A Landau-level droplet of nine spin-polarized fermions at L = 76 with second-level Coulomb repulsion: bounds from smaller clusters

Nine spin-polarized fermions in the plane are restricted to one Landau level, with orbitals of angular momentum 0, 1, 2, … and total angular momentum L = 76, which leaves 13,338 states. A pair of relative angular momentum m (odd) has the energy V_m = [(2m − 1)!!/(2m)!!] (8m − 3)(8m − 11)/[16(2m − 1)(2m − 3)], which is 1/r in the n = 1 level, scaled. Bound the least interaction energy E.

Bounds are rounded outwards (lower ones down, upper ones up), the certificate's constant down, and the first term of each S(x) up. Gaps come from the printed numbers.

The energy is Σ V_m n_m, where n_m ≥ 0 is the mean number of pairs with that m, so conditions on the n_m bound it from below. The m of the 36 pairs sum to 9/2 times the part of L that isn't in the centre of mass, so Σ m n_m ≤ 9·76/2 = 342, a mean m ≤ 19/2. The optimum, on the convex hull of V_m, is n₉ = 27 and n₁₁ = 9, with V₉ ≈ 0.1913 and V₁₁ ≈ 0.1724, so E ≥ 27·0.1913 + 9·0.1724 → 6.71.

The guiding-centre structure factor at wave number √x is a mean square. Averaged over directions, that says S(x) = 4.5 exp(x/2) + Σ n_m L_m(x) ≥ 0, with Laguerre's L_m. With the first term rounded up, that optimum has S(0.4) ≈ 5.5 + 27·(−0.492) + 9·(−0.445) ≈ −11.8. Imposing it at 19 points up to x = 5 gives 8.22, at n₁ ≈ 2.69, n₅ ≈ 18.86, n₁₁ ≈ 1.26, n₁₃ ≈ 1.67, n₁₇ ≈ 4.67 and n₁₉ ≈ 6.84 (rounded afterwards). The rounded certificate is V_m ≥ 0.385 − 0.0133 m + 0.171 L_m(0.4) + 0.0163 L_m(1.2) + 0.000726 L_m(4) + 0.000032 L_m(5) for m = 1, 3, …, 75, so E ≥ 36·0.385 − 0.0133·342 − 0.171·5.5 − 0.0163·8.2 − 0.000726·33.26 − 0.000032·54.83 ≥ 8.21. The unrounded certificate, which isn't printed, proves the stronger 8.22.

Clusters give another bound. Let e_k(M) be the least energy of k particles with angular momentum M. Any k of the nine have the same energy per pair as the whole, and a mean internal M ≤ 76(k − 1)/8, so the lower convex hull of e_k over all M ≤ 76 bounds that energy. Only M near the mean are listed, but the hull also takes in the others, bounded by diagonalization or by the hull for k − 1.
k = 3, mean M ≤ 19: for M = 14 to 24, e₃ ≥ 0.7316, 0.6518, 0.6518, 0.6419, 0.5885, 0.5885, 0.5809, 0.5409, 0.5409, 0.5348, 0.5034. The hull rests on M = 18 and 21, so E ≥ (36/3)·[(2/3)·0.5885 + (1/3)·0.5409] ≥ 6.87.
k = 4, mean M ≤ 57/2: for M = 24 to 33, e₄ ≥ 1.388, 1.3693, 1.2803, 1.2803, 1.2626, 1.2495, 1.1779, 1.1779, 1.1636, 1.1516. The hull rests on M = 26 and 30, so E ≥ (36/6)·[(3/8)·1.2803 + (5/8)·1.1779] ≥ 7.29.

From above, the best single configuration, in the orbitals 0, 6, 7, 8, 9, 10, 11, 12, 13, has n₁, n₃, …, n₁₅ ≈ 4.12, 5.30, 5.32, 3.71, 2.51, 2.24, 2.56, 2.77 and, from all its unrounded n_m, E ≤ 8.67. Diagonalization gives 3.58, 5.25, 5.39, 4.00, 3.11, 2.60, 2.48, 2.46 and E ≤ 8.55.
bound | largest matrix | E ≥ | gap/8.55 | time
pairs | 1 | 6.71 | 22% | –
pairs and S(x) | 1 | 8.22 | 3.9% | 60 ms
k = 3 | 48 | 6.87 | 20% | 10 ms
k = 4 | 411 | 7.29 | 15% | 0.2 s

For L = 73 to 78, the best of these methods, rerun at each L, put E in [8.40, 8.72], [8.34, 8.67], [8.28, 8.61], [8.22, 8.55], [8.16, 8.50], [8.10, 8.43].